Consistent marginals for a spin-1 Heisenberg strip with three sites, one triangle and two squares per cell

Each cell n ∈ ℤ has spins aₙ, bₙ and cₙ of length 1 (ħ = 1), and

H = Σₙ [aₙ·bₙ − 0.25 aₙ·cₙ + aₙ·bₙ₊₁ + bₙ·cₙ + bₙ·aₙ₊₁ + cₙ·aₙ₊₂].

Bound the ground-state energy per cell, e, by requiring a cluster's density matrix to look translation invariant.

Gaps and percentages come from the printed, rounded numbers, unless stated otherwise.

On the consecutive sites c₁, a₂, b₂, c₂, a₃, b₃ (written c₁…b₃), sharing each term equally among its copies gives

K = (1/2) (a₂·b₂ + a₃·b₃) − (1/4) a₂·c₂ + a₂·b₃ + b₂·c₂ + b₂·a₃ + c₁·a₃,

whose translates add up to H. The lowest sectors of K begin at −7.3421 for total spin 0 (15 multiplets), −6.947 for 1 (36) and −6.041 for 2 (40). So e ≥ −7.343 (bounds are verified and rounded outwards). Averaged over translations, the true state has the same reduced density matrix (marginal) on c₁a₂b₂ and c₂a₃b₃, and minimizing ⟨K⟩ under that condition raises the bound to −6.137. To see what matters, each row below requires one more operator to have the same mean on all its copies in the cluster. Each was picked for its gain and simplicity, from up to 13 tried at that step.

operator | copies' means in the previous optimal density matrix | e ≥ | part of the full gain so far | lost if only this row is dropped (from unrounded values)
cₙ·bₙ₊₁ | 0.93, −0.96 | −6.296 | 87% | 19%
cₙ·aₙ₊₁ | −0.50, 0.29 | −6.165 | 98% | 10%
{cₙ·aₙ₊₁, aₙ₊₁·bₙ₊₁} (anticommutator) | −0.16, 0.17 | −6.148 | 99% | 1%

The multipliers of these conditions add terms that cancel between translates. Rounded, they give the certificate

K′ = 0.5 a₂·b₂ + 0.5 a₃·b₃ − 0.25 a₂·c₂ + a₂·b₃ + b₂·c₂ + b₂·a₃ + c₁·a₃ + 0.5 c₁·b₂ − 0.5 c₂·b₃ − 0.5 c₁·a₂ + 0.5 c₂·a₃.

The multiplier of {cₙ·aₙ₊₁, aₙ₊₁·bₙ₊₁} rounds to zero. The lowest sectors of K′ begin at −6.039 for total spin 0, −6.218 for 1 and −5.746 for 2. So e ≥ −6.218. The last row's −6.148 uses the multipliers before rounding, and the full −6.137 uses all the conditions, in separate certificates.

Matrix-product states of bond dimension χ give e ≤ −4.236 (χ = 2), −4.485 (χ = 4), −4.764 (χ = 8), −5.017 (χ = 16) and −5.080 (χ = 32). The best product state found has −4.085, so the correlation energy is about 0.995. The table's three lower bounds impose no condition, equal means for the terms of H, and equal marginals. The gap from the third to −5.080 is given relative to the correlation energy.

best cluster tried of each length | states | no condition | terms of H | marginals | gap | time
c₁…b₃ | 729 | −7.343 | −7.341 | −6.137 | 106% | 0.5 s
a₁…a₃ | 2187 | −6.376 | −5.713 | −5.549 | 47% | 0.5 s
a₁…b₃ | 6561 | −6.026 | −5.675 | −5.479 | 40% | 4 s

Hence −5.479 ≤ e ≤ −5.080. The lower bound comes from the marginals on a₁…b₃, by a separate certificate that is not printed. On a₁…b₃, operators outside H close 33% of the gap left at −5.675.

uncertified mean (a selection) | optimum on 6 spins | on 8 | trial state
aₙ·bₙ | −1.052 | −1.170 | −1.218
aₙ·cₙ | 0.479 | 0.524 | 0.650
aₙ·bₙ₊₁ | −1.579 | −1.187 | −0.880
bₙ·cₙ | −1.455 | −1.089 | −1.196
bₙ·aₙ₊₁ | −0.499 | −0.516 | −0.569
cₙ·aₙ₊₂ | −1.431 | −1.386 | −1.055
cₙ·bₙ₊₁ | −0.132 | −0.057 | −0.136
cₙ·aₙ₊₁ | −0.057 | −0.166 | 0.004

The optimum has entropy 1.58 bits on c₁…b₃ but 4.09 on c₁a₂b₂, a drop that no translation-invariant state can have. On a₁…b₃ the drop is 1.1 bits.

With coefficient g on O = aₙ·bₙ + aₙ·bₙ₊₁ + bₙ·cₙ + bₙ·aₙ₊₁ + cₙ·aₙ₊₂, equal marginals within a₁…b₃ and freshly optimized trial states with χ ≤ 16 give:

g | e ≥ | e ≤ | product state | gap | ⟨O⟩ at the optimum | in the trial state
0.25 | −1.498 | −1.394 | −1.176 | 48% | −5.202 | −4.747
0.5 | −2.814 | −2.594 | −2.138 | 48% | −5.303 | −4.793
1 | −5.479 | −5.026 | −4.085 | 48% | −5.348 | −4.869
1.5 | −8.157 | −7.462 | −6.040 | 49% | −5.360 | −4.876
2 | −10.838 | −9.901 | −7.998 | 49% | −5.364 | −4.878